Bounds on ground-state correlations in the spinless t–V model on the square lattice at n = 1/2

Spinless fermions move on an infinite two-dimensional lattice. The bond vectors, in the lattice basis, are (1,0), (0,1). Each site has four bonds.

  H = Σ_bonds [−t T_ij + V q_i q_j],

with T_ij = c†_i c_j + h.c. and q_i = n_i − ½. Here t = 1 and V = 1. There are n = 1/2 fermions per site, and e is the ground-state energy per site. What can be proved about ⟨q(00) q(01)⟩ and ⟨T(00,01)⟩ and about other local means, in any ground state averaged over the translations and point symmetries of H? Sites are named by position, so 10 is the site at (1,0).

Bounds and proved ranges are rounded outwards (lower ends down, upper ends up). Percentages and ratios come from the printed numbers.

Averaging also over the particle–hole symmetry changes none of the means bounded here. The state's expectation values (moments) have the given density, and obey four more kinds of constraint. Minimizing and maximizing a mean over all symmetric moments that do so is a semidefinite program, whose dual certifies the range.

Positivity: ⟨O†O⟩ ≥ 0 for every O on one bond, and for all linear combinations of the following. Operators are taken from windows: those of radius 0 to 4, counted in bonds, around the sites 00 01 hold 2, 8, 18, 32 and 50 sites. The largest supplies c_i. That of radius 3 supplies n_i; c†_i c_j; c_i c_j; q_i c_j. Here a pair i, j is a bond. Adjoints are included. Positivity is also imposed for all O on the sites 00 01 02 10 11 12. These involve 291 moments and give e ≥ −1.0106.

Energy: a ground state lies below every trial state. Uncorrelated sites, filled at random, have energy 0. A Hartree–Fock state in a doubled cell (densities that differ by up to 0.62 on equivalent sites) gives e ≤ −0.9564. Separate strips holding 9/10 of the bonds, in matrix-product states of bond dimension 50, give e ≤ −0.9073. So the moments' energy is held below −0.9564.

Stationarity: ⟨[H, O]⟩ = 0 for every number-conserving O. A search among O of low degree gave two independent equations with no new moments, raising the bound to −1.0103.

Stability: the state is a ground state of H − μN for some chemical potential μ, so ⟨O†[H − μN, O]⟩ ≥ 0. This is imposed for linear combinations of one-site operators from the window of radius 3. Particle–hole symmetry allows μ = 0, so they may add or remove particles. For Hermitian O it is the sum rule ⟨[O, [H, O]]⟩ ≥ 0:
  O = q(00) gives 4⟨T(00,01)⟩ ≥ 0.

The table has the proved ranges as constraints are added, and then as some are weakened again.
constraints | ⟨q(00) q(01)⟩ | ⟨T(00,01)⟩ | seconds
single bonds and energy | −0.250 to 0.008 | 0.228 to 1.000 | <0.1
positivity and energy | −0.188 to −0.060 | 0.290 to 0.418 | 5
+ stationarity | −0.170 to −0.061 | 0.308 to 0.417 | 4
+ stability | −0.170 to −0.061 | 0.308 to 0.417 | 5
no energy ceiling | −0.210 to −0.023 | 0.083 to 0.419 | 5
no energy ceiling and no stability | −0.211 to 0.250 | −0.419 to 0.419 | 3
For ⟨q(00) q(01)⟩, stationarity narrows the range by 15%. With no ceiling it is 1.7 times as wide, and there stability cuts 59% of the range. For ⟨T(00,01)⟩, stationarity narrows the range by 15%. With no ceiling it is 3.1 times as wide, and there stability cuts 60% of the range.

With all constraints, the proved ranges are these, beside uncertified values.
mean | bonds apart | proved range | best trial state
⟨T(00,01)⟩ | 1 | 0.308 to 0.417 | 0.350
⟨q(00) q(01)⟩ | 1 | −0.170 to −0.061 | −0.128
⟨q(00) q(11)⟩ | 2 | −0.031 to 0.146 | 0.094
⟨q(00) q(20)⟩ | 2 | −0.053 to 0.152 | 0.097

The energy itself is known to 5.6% of the 0.9564 gained over the uncorrelated sites: −1.0103 ≤ e ≤ −0.9564.